A lower bound worked in full for H₂AlCl, (4e, 4o)

The model geometry is planar C2v, with these bond lengths in Å: Al–Cl 2.11; each Al–H 1.58. Angle: H1–Al–H2 125°. H is the Coulomb Hamiltonian of 4 electrons in the 4 natural orbitals of a ¹A₁ CASSCF/cc-pVDZ solution, with 14 inner orbitals (8 a₁, 2 b₁, 4 b₂) kept full.

Orbitals (C2v labels; main atomic weights; outer means beyond the valence shells):
1 (b₁): Cl 3pπ
2 (a₁): on Cl; Cl 3p 81%, Cl 3s 10%
3 (a₁), 4 (b₁): outer Cl d

With E_pq = Σ_σ a†_pσ a_qσ, and leaving out the constant energy of the nuclei and inner orbitals, H = Σ h_pq E_pq + ½ Σ (pq|rs)(E_pq E_rs − δ_qr E_ps). The integrals below, rounded to whole millihartrees (mEh), define this finite model, whose lower bounds say nothing about the continuum. Those not related to them by permutation symmetry are zero.
h₁₁ = −1829, h₂₂ = −1921, h₃₃ = −1099, h₄₄ = −1062, h₁₄ = 135, h₂₃ = −133
(11|11) = 498, (22|22) = 515, (33|33) = 511, (44|44) = 493, (11|22) = 447, (11|33) = 466, (11|44) = 468, (22|33) = 496, (22|44) = 480, (33|44) = 472
(12|12) = 33, (13|13) = 61, (14|14) = 84, (23|23) = 104, (24|24) = 82, (34|34) = 17
(11|14) = −38, (11|23) = 22, (12|13) = −14, (12|24) = −28, (12|34) = −6, (13|24) = 33, (13|34) = −3, (14|22) = −62, (14|23) = −57, (14|33) = −46, (14|44) = −54, (22|23) = 74, (23|33) = 58, (23|44) = 45, (24|34) = 6

Enclose its lowest singlet energy E by a trial state and a certificate short enough to check.

Energy bounds are rounded outwards (lower ones down, upper ones up), and floors on eigenvalues and the certificate's constant are rounded down. Gaps come from the printed energies.

The determinant Φ with occupations |2200⟩ has E₀ = 2h₁₁ + 2h₂₂ + (11|11) + (22|22) + 4(11|22) − 2(12|12) = −4765. These orthogonal functions have its spin:
E₃₂E₄₁Φ, with squared norm 4 and coupling to Φ −2(13|24) + 4(14|23) = −294
E₃₂²Φ/2, with coupling to Φ (23|23) = 104, lies −2h₂₂ + 2h₃₃ − (22|22) + (33|33) − 4(11|22) + 4(11|33) + 2(12|12) − 2(13|13) = 1660 above it
E₄₂²Φ/2, with coupling to Φ (24|24) = 82
E₄₁²Φ/2, with coupling to Φ (14|14) = 84
E₃₁²Φ/2, with coupling to Φ (13|13) = 61
On Φ and these, H − E₀ has the lower triangle [0; −294, 7098; 104, −216, 1660; 82, −54, 17, 1678; 84, −216, 0, 33, 1563; 61, −54, 33, 0, 17, 1527]. The coefficients 1, 0.04, −0.06, −0.05, −0.05, −0.04 give E ≤ −4765 − 26.8185/1.0166 ≤ −4791.38. Full CI, which is numerically exact, gives E ≤ −4793.005, so the correlation energy E₀ − E is 28.005 mEh.

On 4 electrons, H is a sum over pairs of K = (h + h′)/3 + v, where h and h′ act on the pair's two electrons and v is their repulsion. A singlet has on average 3 singlet and 3 triplet pairs. Each costs at least K's lowest eigenvalue for its spin (the D condition). The normalized pair 11 has 2×(−1829)/3 + 498 = −721.3, and 12 has (−1829 − 1921)/3 + 447 ± 33. Here are K's blocks, as rounded lower triangles, each with a floor on its eigenvalues that was proved by exact elimination.
Singlet 11, 14, 22, 23, 33, 44: [−721.3; 9.9, −411.7; 33.0, −39.6, −765.7; −19.8, 27.0, 42.0, −406.7; 61.0, −4.2, 104.0, 19.3, −221.7; 84.0, −12.7, 82.0, 8.5, 17.0, −215.0] ≥ −805.7
Singlet 12, 13, 24, 34: [−770.0; −36.3, −449.0; −45.0, −63.0, −432.3; −24.0, −4.0, 6.7, −231.3] ≥ −782.9
Triplet 12, 13, 24, 34: [−836.0; −8.3, −571.0; −11.0, 51.0, −596.3; 90.0, −2.0, −5.3, −265.3] ≥ −850.4
Triplet 14, 23: [−579.7; −39.0, −614.7] ≥ −640.0
So E ≥ −3×805.7 − 3×850.4 = −4968.3, a gap of 626% of the correlation energy.

Holes give the Q condition. The full shell has the Fock elements F₁₁ = −1829 + 498 + 2×447 − 33 + 2×466 − 61 + 2×468 − 84 = 1253, F₂₂ = −1921 + 515 + 2×447 − 33 + 2×496 − 104 + 2×480 − 82 = 1221, F₃₃ = −1099 + 511 + 2×466 − 61 + 2×496 − 104 + 2×472 − 17 = 2098, F₄₄ = −1062 + 493 + 2×468 − 84 + 2×480 − 82 + 2×472 − 17 = 2088, F₁₄ = −142 and F₂₃ = 141, and the energy tr(h + F) = 749. Its 4 holes have −F for h and the same repulsion, and form 3 singlet and 3 triplet pairs.
Singlet 11, 14, 22, 23, 33, 44: [−337.3; 13.2, −561.7; 33.0, −39.6, −299.0; −19.8, 27.0, 38.2, −506.3; 61.0, −4.2, 104.0, 15.6, −887.7; 84.0, −9.4, 82.0, 8.5, 17.0, −899.0] ≥ −922.6
Singlet 12, 13, 24, 34: [−344.7; −39.0, −590.0; −42.7, −63.0, −541.0; −24.0, −1.7, 4.0, −906.3] ≥ −907.4
Triplet 12, 13, 24, 34: [−410.7; −11.0, −712.0; −13.3, 51.0, −705.0; 90.0, −4.3, −8.0, −940.3] ≥ −955.4
Triplet 14, 23: [−729.7; −39.0, −714.3] ≥ −761.8
So E ≥ 749 − 3×922.6 − 3×955.4 = −4885.0, a gap of 328%.

Subtracting squares first does better. Let γ_pq = ⟨E_pq⟩ and Γ_pq,rs = Σ_στ ⟨a†_pσ a†_qτ a_sτ a_rσ⟩ = Γ_qp,sr = Γ_rs,pq in a real state, so that ⟨H⟩ = Σ h_pq γ_pq + ½ Σ (pr|qs) Γ_pq,rs. ‖B‖² is ⟨B†B⟩ summed over any spin components, and P†_pq = a†_p↑a†_q↓ + a†_q↑a†_p↓ (one term if p = q).
s₁ = ‖P†₂₄ + 0.88P†₁₃ − 0.49P†₁₂‖² = 4.029 − 1.0145γ₁₁ − 1.2401γ₂₂ − 0.7744γ₃₃ − γ₄₄ + 0.98γ₁₄ + 0.8624γ₂₃ + 0.2401Γ₁₂,₁₂ + 0.2401Γ₁₂,₂₁ + 0.7744Γ₁₃,₁₃ + 0.7744Γ₁₃,₃₁ + Γ₂₄,₂₄ + Γ₂₄,₄₂ − 0.8624Γ₁₂,₁₃ − 0.98Γ₁₂,₂₄ − 0.8624Γ₁₂,₃₁ − 0.98Γ₁₂,₄₂ + 1.76Γ₁₃,₂₄ + 1.76Γ₁₃,₄₂
s₂ = ‖E₂₃ − 0.88E₁₄ + 0.13E₃₂ − 0.12E₄₁‖² = 0.0144γ₁₁ + 0.0169γ₂₂ + γ₃₃ + 0.7744γ₄₄ + 0.7888Γ₁₄,₄₁ + 1.0169Γ₂₃,₃₂ + 0.2112Γ₁₁,₄₄ − 0.4688Γ₁₂,₄₃ − 1.7912Γ₁₃,₄₂ + 0.26Γ₂₂,₃₃
s₃ = ‖P†₂₃ − 0.96P†₁₄ + 0.74P†₂₂ + 0.1P†₃₃‖² = 4.4008 − 0.9216γ₁₁ − 1.5476γ₂₂ − 1.01γ₃₃ − 0.9216γ₄₄ − 1.68γ₂₃ + 0.9216Γ₁₄,₁₄ + 0.9216Γ₁₄,₄₁ + 0.2738Γ₂₂,₂₂ + Γ₂₃,₂₃ + Γ₂₃,₃₂ + 0.005Γ₃₃,₃₃ − 1.4208Γ₁₄,₂₂ − 1.92Γ₁₄,₂₃ − 1.92Γ₁₄,₃₂ − 0.192Γ₁₄,₃₃ + 1.48Γ₂₂,₂₃ + 0.074Γ₂₂,₃₃ + 0.2Γ₂₃,₃₃
s₄ = ‖P†₁₁ + 0.98P†₂₂ + 0.1P†₃₃ + 0.1P†₄₄‖² = 1.9804 − γ₁₁ − 0.9604γ₂₂ − 0.01γ₃₃ − 0.01γ₄₄ + 0.5Γ₁₁,₁₁ + 0.4802Γ₂₂,₂₂ + 0.005Γ₃₃,₃₃ + 0.005Γ₄₄,₄₄ + 0.98Γ₁₁,₂₂ + 0.1Γ₁₁,₃₃ + 0.1Γ₁₁,₄₄ + 0.098Γ₂₂,₃₃ + 0.098Γ₂₂,₄₄ + 0.01Γ₃₃,₄₄
s₅ = ‖E₂₁ − 0.68E₁₂ − 0.13E₁₃‖² = γ₁₁ + 0.4624γ₂₂ + 0.0169γ₃₃ + 0.1768γ₂₃ + 1.4624Γ₁₂,₂₁ + 0.0169Γ₁₃,₃₁ − 1.36Γ₁₁,₂₂ − 0.26Γ₁₁,₂₃ + 0.1768Γ₁₂,₃₁
s₆ = ‖E₂₄ + 0.9E₁₃ + 0.1E₄₂ + 0.08E₃₁‖² = 0.0064γ₁₁ + 0.01γ₂₂ + 0.81γ₃₃ + γ₄₄ + 0.8164Γ₁₃,₃₁ + 1.01Γ₂₄,₄₂ + 0.144Γ₁₁,₃₃ + 0.34Γ₁₂,₃₄ + 1.816Γ₁₄,₃₂ + 0.2Γ₂₂,₄₄
s₇ = ‖P†₂₂ − 0.99P†₁₁ + 0.04P†₃₃ + 0.01P†₄₄‖² = 1.9818 − 0.9801γ₁₁ − γ₂₂ − 0.0016γ₃₃ − 0.0001γ₄₄ + 0.49005Γ₁₁,₁₁ + 0.5Γ₂₂,₂₂ + 0.0008Γ₃₃,₃₃ + 0.00005Γ₄₄,₄₄ − 0.99Γ₁₁,₂₂ − 0.0396Γ₁₁,₃₃ − 0.0099Γ₁₁,₄₄ + 0.04Γ₂₂,₃₃ + 0.01Γ₂₂,₄₄ + 0.0004Γ₃₃,₄₄
s₈ = ‖E₁₄ + 0.88E₂₃ − 0.02E₃₂ − 0.02E₄₁‖² = 0.0004γ₁₁ + 0.0004γ₂₂ + 0.7744γ₃₃ + γ₄₄ + 1.0004Γ₁₄,₄₁ + 0.7748Γ₂₃,₃₂ − 0.04Γ₁₁,₄₄ − 0.0752Γ₁₂,₄₃ + 1.7608Γ₁₃,₄₂ − 0.0352Γ₂₂,₃₃
s₉ = ‖E₁₃ − 0.9E₂₄ − 0.01E₃₁‖² = 0.0001γ₁₁ + γ₃₃ + 0.81γ₄₄ + 1.0001Γ₁₃,₃₁ + 0.81Γ₂₄,₄₂ − 0.02Γ₁₁,₃₃ + 0.018Γ₁₂,₃₄ − 1.8Γ₁₄,₃₂

In ⟨H⟩ − 53.9s₁ − 217.5s₂ − 38s₃ − 197s₄ − 111.9s₅ − 203s₆ − 10s₇ − 39s₈ − 39.4s₉, these coefficients change:
constant: −4.029×53.9 − 4.4008×38 − 1.9804×197 − 1.9818×10 ≥ −794.36
γ₁₁: −1829 + 1.0145×53.9 − 0.0144×217.5 + 0.9216×38 + 197 − 111.9 − 0.0064×203 + 0.9801×10 − 0.0004×39 − 0.0001×39.4 ≈ −1648.85
γ₂₂: −1921 + 1.2401×53.9 − 0.0169×217.5 + 1.5476×38 + 0.9604×197 − 0.4624×111.9 − 0.01×203 + 10 − 0.0004×39 ≈ −1653.61
γ₃₃: −1099 + 0.7744×53.9 − 217.5 + 1.01×38 + 0.01×197 − 0.0169×111.9 − 0.81×203 + 0.0016×10 − 0.7744×39 − 39.4 ≈ −1470.32
γ₄₄: −1062 + 53.9 − 0.7744×217.5 + 0.9216×38 + 0.01×197 − 203 + 0.0001×10 − 39 − 0.81×39.4 ≈ −1413.45
γ₁₄: 270 − 0.98×53.9 ≈ 217.18
γ₂₃: −266 − 0.8624×53.9 + 1.68×38 − 0.1768×111.9 ≈ −268.43
Γ₁₁,₁₁: 249 − 0.5×197 − 0.49005×10 ≈ 145.6
Γ₁₂,₁₂: 447 − 0.2401×53.9 ≈ 434.06
Γ₁₂,₂₁: 33 − 0.2401×53.9 − 1.4624×111.9 ≈ −143.58
Γ₁₃,₁₃: 466 − 0.7744×53.9 ≈ 424.26
Γ₁₃,₃₁: 61 − 0.7744×53.9 − 0.0169×111.9 − 0.8164×203 − 1.0001×39.4 ≈ −187.76
Γ₁₄,₁₄: 468 − 0.9216×38 ≈ 432.98
Γ₁₄,₄₁: 84 − 0.7888×217.5 − 0.9216×38 − 1.0004×39 ≈ −161.6
Γ₂₂,₂₂: 257.5 − 0.2738×38 − 0.4802×197 − 0.5×10 ≈ 147.5
Γ₂₃,₂₃: 496 − 38 = 458
Γ₂₃,₃₂: 104 − 1.0169×217.5 − 38 − 0.7748×39 ≈ −185.39
Γ₂₄,₂₄: 480 − 53.9 = 426.1
Γ₂₄,₄₂: 82 − 53.9 − 1.01×203 − 0.81×39.4 ≈ −208.84
Γ₃₃,₃₃: 255.5 − 0.005×38 − 0.005×197 − 0.0008×10 ≈ 254.32
Γ₄₄,₄₄: 246.5 − 0.005×197 − 0.00005×10 ≈ 245.51
Γ₁₁,₂₂: 33 − 0.98×197 + 1.36×111.9 + 0.99×10 ≈ 2.02
Γ₁₁,₂₃: −28 + 0.26×111.9 ≈ 1.09
Γ₁₁,₃₃: 61 − 0.1×197 − 0.144×203 + 0.0396×10 + 0.02×39.4 ≈ 13.25
Γ₁₁,₄₄: 84 − 0.2112×217.5 − 0.1×197 + 0.0099×10 + 0.04×39 ≈ 20.02
Γ₁₂,₁₃: 44 + 0.8624×53.9 ≈ 90.48
Γ₁₂,₂₄: −56 + 0.98×53.9 ≈ −3.18
Γ₁₂,₃₁: −28 + 0.8624×53.9 − 0.1768×111.9 ≈ −1.3
Γ₁₂,₃₄: 66 − 0.34×203 − 0.018×39.4 ≈ −3.73
Γ₁₂,₄₂: −124 + 0.98×53.9 ≈ −71.18
Γ₁₂,₄₃: −114 + 0.4688×217.5 + 0.0752×39 ≈ −9.1
Γ₁₃,₂₄: −12 − 1.76×53.9 ≈ −106.86
Γ₁₃,₄₂: −114 − 1.76×53.9 + 1.7912×217.5 − 1.7608×39 ≈ 112.05
Γ₁₄,₂₂: −56 + 1.4208×38 ≈ −2.01
Γ₁₄,₂₃: −12 + 1.92×38 = 60.96
Γ₁₄,₃₂: 66 + 1.92×38 − 1.816×203 + 1.8×39.4 ≈ −158.77
Γ₁₄,₃₃: −6 + 0.192×38 ≈ 1.3
Γ₂₂,₂₃: 148 − 1.48×38 = 91.76
Γ₂₂,₃₃: 104 − 0.26×217.5 − 0.074×38 − 0.098×197 − 0.04×10 + 0.0352×39 ≈ 26.3
Γ₂₂,₄₄: 82 − 0.098×197 − 0.2×203 − 0.01×10 ≈ 21.99
Γ₂₃,₃₃: 116 − 0.2×38 = 108.4
Γ₃₃,₄₄: 17 − 0.01×197 − 0.0004×10 ≈ 15.03
Sharing each, unrounded, among its equal moments gives new integrals, and a new K.
Singlet 11, 14, 22, 23, 33, 44: [−808.03; −2.55, −749.39; 2.02, −1.42, −807.42; 0.77, −48.90, 1.62, −768.70; 13.25, 0.92, 26.30, 13.38, −471.58; 20.02, −25.18, 21.99, 8.49, 15.03, −451.27] ≥ −810.69
Singlet 12, 13, 24, 34: [−810.35; −0.15, −803.23; −0.98, 2.59, −805.10; −6.42, −12.80, 6.26, −472.26] ≥ −810.61
Triplet 12, 13, 24, 34: [−523.18; 1.15, −427.70; −2.20, −109.46, −387.41; 2.69, 6.80, −5.74, −506.26] ≥ −523.73
Triplet 14, 23: [−426.19; 109.86, −397.92] ≥ −522.83
So E ≥ −794.36 − 3×810.69 − 3×523.73 = −4797.62, a gap of 16%, and with the short trial state −4797.62 ≤ E ≤ −4791.38.

What each square buys, with the weights optimized afresh each time:
square | E ≥ with those up to it | E ≥ with all but it
s₁ | −4924.5 | −4825.1
s₂ | −4911.8 | −4863.0
s₃ | −4890.9 | −4821.9
s₄ | −4877.8 | −4883.4
s₅ | −4850.2 | −4865.5
s₆ | −4813.5 | −4846.3
s₇ | −4807.8 | −4813.0
s₈ | −4801.5 | −4802.4
s₉ | −4797.0 | −4801.5

A semidefinite program over all squares of aa, a†a† and a†a (DQG) certifies −4793.454 (a gap of 1.6%, in 0.02 s). Adding T1 and T2′, the sums of two squares of cubic operators whose three-electron terms cancel, gives −4793.011 (a gap of 0.021%, in 0.04 s).